Two-electron density-matrix bounds for 1H-1,2,4-triazole (C₂H₃N₃), (12e, 11o)

The model geometry is planar Cs, with these bond lengths in Å: C1–N1 1.35; C1–N3 1.31; C2–N1 1.31; C2–N2 1.35; N2–N3 1.34; C1–H1 1.07; C2–H2 1.07; N2–H3 1.01. Angles: N3–C1–N1 114°, C2–N1–C1 104°, H1–C1–N1 123°, H2–C2–N1 126°, H3–N2–N3 121°. H is the Coulomb Hamiltonian of 12 electrons in the 11 natural orbitals of a ¹A′ CASSCF/cc-pVDZ solution, with 12 inner orbitals (12 a′) kept full. This finite model is defined by its integrals in double precision, and its lower bounds say nothing about the continuum.

Orbitals (Cs labels; main atomic weights):
1 (a′): σ(C1–N1, C1–H1); H1 1s 31%, C1 2s 29%, C1 2p 21%
2 (a″): π(C2–N2, N2–N3); N2 2p 60%, C2 2p 19%
3 (a′): σ(C1–N1); C1 2p 42%, N1 2p 34%
4 (a′): σ(N2–N3); N3 2p 41%, N2 2p 38%
5 (a″): π(C1–N1, C2–N1); N1 2p 52%, C1 2p 26%
6 (a″): π(C1–N3); N3 2p 45%, C2 2p 26%
7 (a″): π*(C–N, N–N); N3 2p 34%, C2 2p 23%, N2 2p 21%
8 (a″): π*(C1–N1, C2–N1); N1 2p 39%, C1 2p 29%, C2 2p 24%
9 (a′): σ*(N2–N3); N3 2p 36%, N2 2p 29%, N2 2s 13%
10 (a′): σ*(C1–N1, C1–H1); C1 2s 32%, N1 2p 20%, C1 2p 16%
11 (a′): σ*(C1–H1); H1 1s 40%, C1 2p 39%

The determinant Φ with occupations |22222200000⟩ lies at −240.8229 hartree. E is H's lowest singlet eigenvalue, in millihartree (mEh) from there, and −E will be called the correlation energy. How closely does each positivity condition bound E, and what does it forbid?

Energy bounds are rounded outwards (lower ones down, upper ones up). The gaps and percentages that follow come from the printed numbers, and are rounded down where marked ≥.

⟨H⟩ is linear in the one- and two-electron density matrices (the moments), so its minimum under conditions that every state obeys is a lower bound, here certified in interval arithmetic. The minimizing moments are called the optimum. With annihilators a, occupations n = a†a and their total N, ⟨B†B⟩ ≥ 0 for any linear combination B of monomials aa (D), a†a† (Q) or a†a (G). For aaa (T1) or a†aa (T2), the three-electron terms cancel in ⟨B†B + BB†⟩ ≥ 0. The moments are spin-invariant, and obey the sum rules ⟨X(N − 12)⟩ = ⟨XS_z⟩ = 0 for X = 1 or a†a. So the 12 electrons form 21 singlet and 45 triplet pairs, and the 10 holes 15 and 30. The 1,957 distinct moments fill blocks of these sizes.
operators | A′ | A″
D, Q, spin 0 | 36 | 30
D, Q, spin 1 | 25 | 30
G, spin 0 | 61 | 60
G, spin 1 | 61 | 60
T1, spin 1/2 | 220 | 220
T1, spin 3/2 | 80 | 85
T2, spin 1/2 | 666 | 665
T2, spin 3/2 | 300 | 305

H couples Φ by V = 104 mEh to a function with occupations |22222020000⟩ that lies Δ = 675 above it, so those two alone reach about Δ/2 − √(V² + Δ²/4) = −16. Full CI (30,592 ¹A′ functions) gives a state Ψ with the leading weights |22222200000⟩ 0.902, |22222020000⟩ 0.018, |22221111000⟩ 0.011, |22220202000⟩ 0.0099, |22202200200⟩ 0.0050, |21212210100⟩ 0.0047 and occupations 1.983, 1.979, 1.978, 1.973, 1.949, 1.934, 0.081, 0.058, 0.027, 0.022, 0.017. Ψ proves E ≤ −145.608 and is numerically exact, so a lower bound's gap to that is its own slack. Among cheaper upper bounds, CISD (256 functions) gives −134.8, CISDT (1,756 functions) gives −136.8 and CISDTQ (6,814 functions) gives −145.25.

In the ladder, Pauli caps each spin orbital at one electron. An eigenvalue is the least value of a condition's mean square over B with coefficients of norm 1, and the last column has those below −10⁻⁵ of the next two conditions, at each optimum.
conditions | E ≥ | gap | gap over −E | seconds | eigenvalues
D | −11316 | 11170.392 | 7672% | 2.3 | Q −4.9, G −30
D+Pauli | −8068 | 7922.392 | 5441% | 2.2 | Q −1.0, G −9.9
DQ | −2020 | 1874.392 | 1287% | 2.2 | G −3.9, T1 −0.50
DG | −186.5 | 40.892 | 28% | 3.6 | Q −0.050, T1 −0.050
DQG | −172.7 | 27.092 | 19% | 3.1 | T1 −0.013, T2 −0.021
DQG+T1 | −155.76 | 10.152 | 7.0% | 7.2 | T2 −0.0058
DQG+T2 | −146.780 | 1.172 | 0.80% | 93 | T1 −0.00023
DQG+T1+T2 | −146.751 | 1.143 | 0.78% | 109 | –

D alone lets orbital 4 [σ(N2–N3)] hold 5.15 electrons, and Pauli closes 29% of the D gap.

The D+Pauli optimum violates Q, for example on orbital 1 [σ(C1–N1, C1–H1)]. For B = a†₁↑a†₁↓, B†B = (1−n₁↑)(1−n₁↓) = 1 − n₁↑ − n₁↓ + n₁↑n₁↓ has the mean 0.004 in Ψ, but −0.862 in that optimum. In all, Q closes 76% of the D+Pauli gap. Imposing this inequality alone gives E ≥ −7782, or 4.7% of the gain from Q.

The DQ optimum violates G, for example on orbitals 2 [π(C2–N2, N2–N3)], 6 [π(C1–N3)] and 11 [σ*(C1–H1)]. Take B₁ = a†₁₁↑a₆↓ and B₂ = a†₁₁↑a₂↓.
rounded mean of | Ψ | DQ
B₁†B₁ = n₆↓(1−n₁₁↑) = n₆↓ − n₆↓n₁₁↑ | 0.959 | −0.151
B₂†B₂ = n₂↓(1−n₁₁↑) = n₂↓ − n₂↓n₁₁↑ | 0.981 | −0.252
B₁†B₂ = (1 − n₁₁↑)a†₆↓a₂↓ | 0.000 | −0.647
The last column's −0.252 for B₂ is already impossible, and the cross term makes it worse. For B = B₁ + B₂, ⟨B†B⟩ = −0.151 − 0.252 − 2×0.647 = −1.697, against 1.940 in Ψ. In all, G closes 99% of the DQ gap. Imposing this 2×2 block alone gives E ≥ −2018, or 0.1% of the gain from G. All of G on these 3 orbitals gives E ≥ −2017, or 0.2% of that gain.

The DG optimum violates Q, for example on orbitals 3 [σ(C1–N1)], 6 [π(C1–N3)] and 7 [π*(C–N, N–N)]. Take B₁ = a†₇↑a†₇↓, B₂ = a†₆↑a†₆↓ and B₃ = a†₃↑a†₃↓.
rounded mean of | Ψ | DG
B₁†B₁ = (1−n₇↑)(1−n₇↓) = 1 − n₇↑ − n₇↓ + n₇↑n₇↓ | 0.945 | 0.943
B₂†B₂ = (1−n₆↑)(1−n₆↓) = 1 − n₆↑ − n₆↓ + n₆↑n₆↓ | 0.022 | 0.027
B₃†B₃ = (1−n₃↑)(1−n₃↓) = 1 − n₃↑ − n₃↓ + n₃↑n₃↓ | 0.004 | 0.004
B₁†B₂ = a₇↓a₇↑a†₆↑a†₆↓ = a†₆↑a†₆↓a₇↓a₇↑ | −0.135 | −0.156
B₁†B₃ = a₇↓a₇↑a†₃↑a†₃↓ = a†₃↑a†₃↓a₇↓a₇↑ | −0.002 | −0.023
B₂†B₃ = a₆↓a₆↑a†₃↑a†₃↓ = a†₃↑a†₃↓a₆↓a₆↑ | 0.001 | −0.010
For B = B₁ + 4B₂ + 4B₃, the last column gives ⟨B†B⟩ = 0.943 + 16×0.027 + 16×0.004 − 8×0.156 − 8×0.023 − 32×0.010 = −0.313, against 0.297 in Ψ. In all, Q closes 34% of the DG gap. Imposing this 3×3 block alone gains next to nothing. All of Q on these 3 orbitals gains next to nothing.

The DQG optimum violates T1, for example on orbitals 2 [π(C2–N2, N2–N3)], 4 [σ(N2–N3)], 9 [σ*(N2–N3)] and 10 [σ*(C1–N1, C1–H1)]. Take B₁ = a₁₀↑a₄↑a₂↑ and B₂ = a₉↑a₄↑a₂↑ (braces are anticommutators).
rounded mean of | Ψ | DQG
{B₁†, B₁} = n₂↑n₄↑n₁₀↑ + (1−n₂↑)(1−n₄↑)(1−n₁₀↑) = 1 − n₂↑ − n₄↑ − n₁₀↑ + n₂↑n₄↑ + n₂↑n₁₀↑ + n₄↑n₁₀↑ | 0.0103 | 0.0086
{B₂†, B₂} = n₂↑n₄↑n₉↑ + (1−n₂↑)(1−n₄↑)(1−n₉↑) | 0.0024 | −0.0004
{B₁†, B₂} = [n₂↑n₄↑ − (1−n₂↑)(1−n₄↑)]a†₁₀↑a₉↑ = −(1 − n₂↑ − n₄↑)a†₁₀↑a₉↑ | 0.0028 | 0.0030
The last column's −0.0004 for B₂ is already impossible, and the cross term makes it worse. For B = B₁ − 2B₂, ⟨B†B + BB†⟩ = 0.0086 − 4×0.0004 − 4×0.0030 = −0.0050, against 0.0087 in Ψ. In all, T1 closes 63% of the DQG gap. Imposing this 2×2 block alone gains next to nothing. All of T1 on these 4 orbitals gains next to nothing.

The DQG optimum violates T2, for example on orbitals 5 [π(C1–N1, C2–N1)], 6 [π(C1–N3)], 7 [π*(C–N, N–N)] and 8 [π*(C1–N1, C2–N1)]. Take B₁ = a†₈↓a₇↑a₅↑, B₂ = a†₇↓a₈↑a₆↑ and B₃ = a†₇↓a₈↑a₅↑, with {B₁†, B₂} = 0.
rounded mean of | Ψ | DQG
{B₁†, B₁} = n₅↑n₇↑(1−n₈↓) + (1−n₅↑)(1−n₇↑)n₈↓ = n₈↓ + n₅↑n₇↑ − n₅↑n₈↓ − n₇↑n₈↓ | 0.0385 | 0.0320
{B₂†, B₂} = n₆↑(1−n₇↓)n₈↑ + (1−n₆↑)n₇↓(1−n₈↑) | 0.0355 | 0.0291
{B₃†, B₃} = n₅↑(1−n₇↓)n₈↑ + (1−n₅↑)n₇↓(1−n₈↑) | 0.0071 | 0.0030
{B₁†, B₃} = −[n₅↑ + (1−n₅↑)]a†₇↑a†₇↓a₈↓a₈↑ = −a†₇↑a†₇↓a₈↓a₈↑ | −0.0102 | −0.0106
{B₂†, B₃} = [(1−n₇↓)n₈↑ − n₇↓(1−n₈↑)]a†₆↑a₅↑ = −(n₇↓ − n₈↑)a†₆↑a₅↑ | −0.0051 | −0.0091
For B = B₁ + B₂ + 3B₃, the last column gives ⟨B†B + BB†⟩ = 0.0320 + 0.0291 + 9×0.0030 − 6×0.0106 − 6×0.0091 = −0.0301, against 0.0461 in Ψ. In all, T2 closes 96% of the DQG gap. Imposing this 3×3 block alone gains next to nothing. All of T2 on these 4 orbitals gives E ≥ −171.8, or 3.5% of the gain from T2.

T2 closes 89% of the DQG+T1 gap. Its eigenvalue −0.0058 at that optimum belongs to B = 0.34 a†₇↓a₈↓a₆↑ + 0.26 a†₇↑a₈↑a₆↑ − 0.25 a†₂↓a₆↓a₆↑ − 0.25 a†₂↓a₅↓a₅↑ − 0.25 a†₅↓a₆↓a₆↑ + …

The optima's moments, here and above, are uncertified. In this selection, n with no arrow counts both spins, and S is an orbital's spin.
rounded mean of | Ψ | DQG+T1+T2 | DQG+T1 | DQG | DQ
n₁ | 1.983 | 1.982 | 1.981 | 1.977 | 1.749
n₂ | 1.979 | 1.978 | 1.977 | 1.971 | 1.021
n₃ | 1.978 | 1.978 | 1.974 | 1.975 | 1.133
n₄ | 1.973 | 1.973 | 1.970 | 1.968 | 1.026
n₅ | 1.949 | 1.947 | 1.944 | 1.939 | 1.022
n₆ | 1.934 | 1.932 | 1.927 | 1.917 | 1.015
n₇ | 0.081 | 0.083 | 0.091 | 0.098 | 1.002
n₈ | 0.058 | 0.059 | 0.062 | 0.074 | 1.002
n₉ | 0.027 | 0.028 | 0.032 | 0.033 | 0.999
n₁₀ | 0.022 | 0.022 | 0.024 | 0.026 | 1.008
n₁₁ | 0.017 | 0.017 | 0.018 | 0.022 | 1.025
a†₇↑a†₇↓a₆↓a₆↑ | −0.135 | −0.136 | −0.138 | −0.145 | 0.139
a†₈↑a†₈↓a₅↓a₅↑ | −0.101 | −0.102 | −0.104 | −0.117 | 0.205
a†₉↑a†₉↓a₄↓a₄↑ | −0.073 | −0.074 | −0.076 | −0.077 | 0.015
S₅·S₇ | −0.010 | −0.010 | −0.010 | −0.015 | 0.258
S₆·S₈ | −0.007 | −0.007 | −0.006 | −0.008 | 0.160

So −146.751 ≤ E ≤ −145.608. CISD provably holds at least 134.8/172.7 ≥ 78.0% of the correlation energy by DQG, and 134.8/146.751 ≥ 91.8% by DQG+T1+T2.